Moment hierarchy for a compass-type model on a bond-depleted square lattice, K = (−0.5, −1)

Spins 1/2 with Pauli matrices σ = (X, Y, Z) sit on an infinite square lattice with 1/5 of its bonds removed. Its 2D cell has five sites (A, B1 to B4), and B2(−1,0) is B2 shifted by (−1,0) cells. Each cell's eight bonds form two symmetry classes:
class 1, K₁ = −0.5: x-bonds A–B2(−1,0), A–B4(0,−1); y-bonds A–B1, A–B3(−1,−1) (making four-arm stars)
class 2, K₂ = −1: z-bonds B1–B2, B1–B4, B2–B3, B3–B4 (making squares)
H = Σ K σᵞᵢσᵞⱼ counts each bond once. Here γ is the bond's own axis. Bound the ground-state energy per site, e.

Bounds and proved ranges are rounded outwards (lower ends down, upper ends up). Gaps and percentages come from the printed numbers.

Let k₁, k₂ be the means of ⟨σᵞσᵞ⟩ over each class. Then e = −0.4 k₁ − 0.8 k₂. A symmetry that permutes the bonds' axes permutes X, Y and Z with them, by a rotation that includes time reversal if the permutation is odd. Squares give a first bound. Products are symmetrized, so that anticommuting strings cancel, and a string outside H is bounded by ±1.
Call B1 site 0 and A, B2, B4 sites 1 to 3, with T₁ = Y₀Y₁ and T₂ = Z₀Z₂+Z₀Z₃. For V = −2.2 + T₁ + T₂,
  0 ≤ V² = 4.84 − 4.4 T₁ − 4.4 T₂ + T₁² + 2T₁T₂ + T₂².
On average T₁ = k₁, T₂ = 2k₂, T₁² = 1, T₁T₂ = 0 and T₂² ≤ 4, so −4.4 k₁ − 8.8 k₂ ≥ −9.84.
Multiplying by 1/11 gives e ≥ −0.8946.

Any state bounds e from above. These repeat a unit along the given cell vectors, perhaps with commuting or disjoint gates on top, so that interval arithmetic can evaluate them on the infinite lattice.
optimized unit | repeated by | e ≤
five unentangled spins | (1,0) (0,1) | −0.825 + 10⁻⁶
five spins with 8 commuting gates exp(−iθSᶻSᶻ), one a bond, in local axes | (1,0) (0,1) | −0.8478
one 15-site cluster | (1,1) (1,−2) | −0.8415
one 10-site cluster joined by two 4-site gates | (1,1) (1,−1) | −0.8499

The matrix ⟨P†Q⟩ over any list of operators is positive semidefinite in every state. A ground state averaged over symmetries keeps its energy, so entries can be equated under translations and 4 point operations, and many vanish or coincide by spin symmetries and time reversal. Optimizing over the remaining entries, or moments, is a semidefinite program, whose dual certificate is verified in interval arithmetic. Lists are centred on A and B1, with 1 included, and reach is the sum of an operator's sites' distances from the centre, in bonds. For example, with A, B2(−1,0), B1, B4(0,−1) as sites 0 to 3, the matrix's real part includes
P \ Q | X₀ | X₁ | X₃ | iZ₀Y₂
X₀ | 1 | k₁ | k₁ | k₁
X₁ | k₁ | 1 | ⟨X₁X₃⟩ | 0
X₃ | k₁ | ⟨X₁X₃⟩ | 1 | 0
iZ₀Y₂ | k₁ | 0 | 0 | 1

rung | operators added (how many at each centre) | moments | e ≥ | relative gap to −0.8499 | uncertified k₁, k₂ | seconds
1 | X, Y, Z to reach 1 (15+12); H's own bond strings to reach 1 (4+3) | 4 | −0.8945 | 5.2% | 0.45, 0.89 | <0.1
2 | X, Y, Z to reach 8 (363+363); H's own bond strings to reach 15 (168+172) | 718 | −0.8945 | 5.2% | 0.45, 0.89 | 3
3 | other Pauli strings on bonds to reach 15 (1344+1376) | 727 | −0.8682 | 2.2% | 0.34, 0.92 | 3
4 | products of spins two steps apart to reach 6 (594+567) | 1080 | −0.8579 | 0.94% | 0.31, 0.92 | 4
5 | three-spin products to reach 8 (1350+1107) | 1383 | −0.8529 | 0.35% | 0.27, 0.93 | 7
6 | products of spins two steps apart to reach 14 (2718+2673); three-spin products to reach 23 (9450+9558) | 3081 | −0.8529 | 0.35% | 0.27, 0.93 | 82
Three-spin products live on connected triples.

Starting from rung 5's −0.8529, each group of operators is either dropped or extended by one shell, and the extensions' gains were used to choose rung 6:
operators | e ≥ if dropped | next reach (how many) | moments | e ≥ if extended
X, Y, Z | −0.8533 | not run | – | –
H's own bond strings | −0.8532 | not run | – | –
other Pauli strings on bonds | −0.8533 | not run | – | –
products of spins two steps apart | −0.8534 | 8 (954+954) | 1473 | −0.8529
three-spin products | −0.8579 | 9 (1998+1728) | 1480 | −0.8529
Dropping three-spin products costs most, 0.005 or 167% of that rung's gap. Adding other Pauli strings on bonds gained 0.0263 at first, but only 0.0004 of that is lost by dropping them now.

Rung 5 raises the −0.8946 worked out above to −0.8529, with a separate certificate that isn't printed. So −0.8529 ≤ e ≤ −0.8499, which is 0.0249 to 0.0279 below the unentangled state's −0.825. Diagonalizing 10 sites with periods (1,1) (1,−1) gives an uncertified −0.8521. Minimizing and maximizing a mean under rung 5 and e ≤ −0.8499 bounds it too.
symmetry-averaged mean | rung 6, uncertified | best trial state | proved range
k₁ | 0.273 | 0.248 | 0.207 to 0.337
k₂ | 0.930 | 0.939 | 0.894 to 0.959

At other values of K₁, rung 5 and a state with commuting gates, its repeating unit and angles chosen afresh for each row, give these bounds, beside the rung's uncertified means:
K₁ | e ≥ | e ≤ | relative gap | k₁ | k₂
−1.1 | −1.0492 | −1.0032 | 4.6% | 0.51 | 0.75
−0.9 | −0.9719 | −0.9428 | 3.1% | 0.45 | 0.81
−0.7 | −0.9051 | −0.8903 | 1.7% | 0.38 | 0.87
−0.3 | −0.8185 | −0.8177 | 0.098% | 0.16 | 0.98
−0.1 | −0.8021 | −0.8019 | 0.025% | 0.05 | 1.00
0.3 | −0.8185 | −0.8177 | 0.098% | −0.16 | 0.98